Order of two Bloch levels at M in a hexagonal lattice with space group P6₃/m

A particle in the infinite continuum has H = −∇² + V, with

V = 0.3 C₁ − 0.2 C₂ − 0.1 C₃
C₁ = [sin x − sin y − sin(x − y)] sin z
C₂ = [cos x + cos y + cos(x − y)] cos 2z
C₃ = [sin(2x − y) − sin(x − 2y) − sin(x + y)] sin z

The coordinates are the phases bᵢ·r of the cell's reciprocal basis, so ∇² = ∂x² + ∂x∂y + ∂y² + 0.25∂z², with energies in units of ħ²b₁²/2m. Reciprocal vectors G = (h, j, l) have integer entries, and |G|² = h² + hj + j² + 0.25l².

At Bloch vector k = (1/2, 0, 0), sector A is even under (x, y, z) → (−x, −y, −z) and (x, y, −z + π). Sector B is even under (x, y, −z + π), and odd under (−x, −y, −z). Bound their lowest levels, E_A and E_B, and Δ = E_B − E_A.

Bounds are rounded outwards (lower ones down, upper ones up), and each term in a sum's upper bound is rounded up. Percentages, and bounds on Δ for this V, come from the printed numbers.

Term by term V ≥ −(0.3×3 + 0.2×3 + 0.1×3) = −1.8, and subdividing the cell proves V ≥ v = −1.08.

Sector A has symmetrized waves of kinetic energy 0.25, 0.5, 0.75, …, of which 14 are needed.

function | kinetic energy t | mean square
f₁ = cos(x/2) | 0.25 | 1/2
f₂ = sin(x/2) sin z | 0.5 | 1/4
f₃ = cos(x/2) cos 2z | 1.25 | 1/4
f₄ = cos(x/2 − y) cos 2z | 1.75 | 1/4
f₅ = sin(3x/2 − y) sin z | 2 | 1/4
f₆ = sin(x/2 + y) sin z | 2 | 1/4
f₇ = sin(3x/2) sin z | 2.5 | 1/4
f₈ = cos(3x/2 − y) cos 2z | 2.75 | 1/4
f₉ = cos(x/2 + y) cos 2z | 2.75 | 1/4
f₁₀ = cos(3x/2) cos 2z | 3.25 | 1/4
f₁₁ = sin(3x/2 − 2y) sin z | 3.5 | 1/4
f₁₂ = sin(x/2 − 2y) sin z | 3.5 | 1/4
f₁₃ = sin(5x/2 − y) sin z | 5 | 1/4
f₁₄ = sin(3x/2 + y) sin z | 5 | 1/4

C₁f₁ = (1/2) f₂ − (1/2) f₅ − (1/2) f₆ + (1/2) f₇
C₂f₁ = (1/2) f₃ + f₄ + (1/2) f₈ + (1/2) f₉ + (1/2) f₁₀
C₃f₁ = (1/2) f₅ − (1/2) f₆ − (1/2) f₁₁ − (1/2) f₁₂ + (1/2) f₁₃ − (1/2) f₁₄
Vf₁ = 0.15 f₂ − 0.1 f₃ − 0.2 f₄ − 0.2 f₅ − 0.1 f₆ + 0.15 f₇ − 0.1 f₈ − 0.1 f₉ − 0.1 f₁₀ + 0.05 f₁₁ + 0.05 f₁₂ − 0.05 f₁₃ + 0.05 f₁₄

So f₁ has energy θ = 0.25, and squared couplings (after normalization) w₂ = 0.15²/2 = 0.01125, w₃ = 0.1²/2 = 0.005, w₄ = 0.2²/2 = 0.02, w₅ = 0.2²/2 = 0.02, w₆ = 0.1²/2 = 0.005, w₇ = 0.15²/2 = 0.01125, w₈ = 0.1²/2 = 0.005, w₉ = 0.1²/2 = 0.005, w₁₀ = 0.1²/2 = 0.005, w₁₁ = 0.05²/2 = 0.00125, w₁₂ = 0.05²/2 = 0.00125, w₁₃ = 0.05²/2 = 0.00125 and w₁₄ = 0.05²/2 = 0.00125. Orthogonal to f₁, H ≥ t + v ≥ 0.5 − 1.08 = −0.58. By the Schur complement, any E below −0.58 with Σ w/(t + v − E) ≤ θ − E is a lower bound. At E = −0.6 the sum is 0.01125/0.02 + 0.005/0.77 + 0.02/1.27 + 0.025/1.52 + 0.01125/2.02 + 0.01/2.27 + 0.005/2.77 + 0.0025/3.02 + 0.0025/4.52 ≤ 0.563 + 0.007 + 0.016 + 0.017 + 0.006 + 0.005 + 0.002 + 0.001 + 0.001 = 0.618, and θ − E = 0.85, so E_A ≥ −0.6. Temple's inequality gives nothing from f₁, since −0.58, the bound on the sector's second level, doesn't exceed θ. V averages −0.05 in f₂, so f₁ + u f₂ has energy (0.25 + 0.15 u + 0.225 u²)/(1 + 0.5 u²), and u = −0.61 gives E_A ≤ 0.21.

Sector B starts at t = 0.25, 0.5, 0.75, …, of which 14 are needed.

function | t | mean square
g₁ = sin(x/2) | 0.25 | 1/2
g₂ = cos(x/2) sin z | 0.5 | 1/4
g₃ = cos(x/2 − y) sin z | 1 | 1/4
g₄ = sin(x/2) cos 2z | 1.25 | 1/4
g₅ = cos(3x/2 − y) sin z | 2 | 1/4
g₆ = cos(x/2 + y) sin z | 2 | 1/4
g₇ = cos(3x/2) sin z | 2.5 | 1/4
g₈ = sin(3x/2 − y) cos 2z | 2.75 | 1/4
g₉ = sin(x/2 + y) cos 2z | 2.75 | 1/4
g₁₀ = sin(3x/2) cos 2z | 3.25 | 1/4
g₁₁ = cos(3x/2 − 2y) sin z | 3.5 | 1/4
g₁₂ = cos(x/2 − 2y) sin z | 3.5 | 1/4
g₁₃ = cos(5x/2 − y) sin z | 5 | 1/4
g₁₄ = cos(3x/2 + y) sin z | 5 | 1/4

C₁g₁ = (1/2) g₂ − g₃ + (1/2) g₅ + (1/2) g₆ − (1/2) g₇
C₂g₁ = −(1/2) g₄ + (1/2) g₈ + (1/2) g₉ + (1/2) g₁₀
C₃g₁ = (1/2) g₅ − (1/2) g₆ + (1/2) g₁₁ − (1/2) g₁₂ − (1/2) g₁₃ + (1/2) g₁₄
Vg₁ = 0.15 g₂ − 0.3 g₃ + 0.1 g₄ + 0.1 g₅ + 0.2 g₆ − 0.15 g₇ − 0.1 g₈ − 0.1 g₉ − 0.1 g₁₀ − 0.05 g₁₁ + 0.05 g₁₂ + 0.05 g₁₃ − 0.05 g₁₄

Here θ = 0.25, and w₂ = 0.15²/2 = 0.01125, w₃ = 0.3²/2 = 0.045, w₄ = 0.1²/2 = 0.005, w₅ = 0.1²/2 = 0.005, w₆ = 0.2²/2 = 0.02, w₇ = 0.15²/2 = 0.01125, w₈ = 0.1²/2 = 0.005, w₉ = 0.1²/2 = 0.005, w₁₀ = 0.1²/2 = 0.005, w₁₁ = 0.05²/2 = 0.00125, w₁₂ = 0.05²/2 = 0.00125, w₁₃ = 0.05²/2 = 0.00125 and w₁₄ = 0.05²/2 = 0.00125. E must stay below 0.5 − 1.08 = −0.58. At E = −0.6 the sum is 0.01125/0.02 + 0.045/0.52 + 0.005/0.77 + 0.025/1.52 + 0.01125/2.02 + 0.01/2.27 + 0.005/2.77 + 0.0025/3.02 + 0.0025/4.52 ≤ 0.563 + 0.087 + 0.007 + 0.017 + 0.006 + 0.005 + 0.002 + 0.001 + 0.001 = 0.689, and θ − E = 0.85, so E_B ≥ −0.6. Temple fails, as −0.58 ≤ θ. V averages 0 in g₃, so g₁ + u g₃ has energy (0.25 − 0.3 u + 0.5 u²)/(1 + 0.5 u²), and u = 0.37 gives E_B ≤ 0.20.

So far −0.81 ≤ Δ ≤ 0.8, which leaves the order open. Now let P project on a sector's n functions of least kinetic energy, listed above or not. Ritz's upper bound ignores the rest. Schur's lower bound keeps the couplings to them, but lowers V to −1.08 among them. Aronszajn's lowers W = V + 1.08 ≥ 0 to WP(PWP)⁻¹PW, and also bounds the second level, which Temple's inequality needs.

sector | n | Ritz (upper) | Schur | Aronszajn | Temple | (upper − best lower)/splitting | time
A | 1 | 0.25 | −0.60 | −0.59 | no bound | 3187% | 5 ms
A | 3 | 0.19 | −0.09 | −0.09 | no bound | 1062% | 6 ms
A | 8 | 0.159 | 0.087 | 0.096 | −0.306 | 239% | 5 ms
A | 19 | 0.1253 | 0.1198 | 0.1200 | 0.0487 | 20% | 7 ms
A | 42 | 0.12136 | 0.12115 | 0.12116 | 0.11596 | 0.76% | 11 ms
A | 98 | 0.1211850 | 0.1211834 | 0.1211834 | 0.1211070 | 0.0061% | 34 ms
A | 217 | 0.12118356 | 0.12118355 | 0.12118355 | 0.12118339 | 3.8×10⁻⁵% | 0.1 s
B | 1 | 0.25 | −0.60 | −0.59 | no bound | 3187% | 5 ms
B | 3 | 0.22 | −0.23 | −0.18 | no bound | 1518% | 5 ms
B | 8 | 0.131 | 0.068 | 0.075 | −0.088 | 212% | 6 ms
B | 19 | 0.0980 | 0.0938 | 0.0940 | 0.0675 | 15% | 8 ms
B | 42 | 0.09497 | 0.09480 | 0.09480 | 0.09265 | 0.64% | 14 ms
B | 98 | 0.0948274 | 0.0948256 | 0.0948256 | 0.0947840 | 0.0068% | 36 ms
B | 217 | 0.09482580 | 0.09482579 | 0.09482579 | 0.09482568 | 3.8×10⁻⁵% | 0.1 s

Hence −0.02635777 ≤ Δ ≤ −0.02635775, and B is lower. Among all the levels at this k (uncertified), E_A is band 2 and E_B is band 1.

First-order perturbation theory gives Δ = 0, missing the splitting. Second order gives 0.25 − 0.01125/0.25 − 0.005/1 − 0.02/1.5 − 0.025/1.75 − 0.01125/2.25 − 0.01/2.5 − 0.005/3 − 0.0025/3.25 − 0.0025/4.75 ≈ 0.1604 for A, which is provably too high, by about 149% of |Δ|. For B it gives 0.25 − 0.01125/0.25 − 0.045/0.75 − 0.005/1 − 0.025/1.75 − 0.01125/2.25 − 0.01/2.5 − 0.005/3 − 0.0025/3.25 − 0.0025/4.75 ≈ 0.1138, which is provably too high, by about 72% of |Δ|.

By Hellmann–Feynman, ⟨C⟩ is a level's slope in that term's amplitude. Every term has mean 0 in f₁ and g₁. The means in the converged states are uncertified, and the last column is proved.

term | mean in state A | in state B | Δ without the term
C₁ | −0.79 | −0.85 | [0.0134, 0.0135]
C₂ | 0.31 | 0.26 | [−0.0328, −0.0327]
C₃ | 0.05 | 0.05 | [−0.0264, −0.0263]

Removing C₁ reverses the order.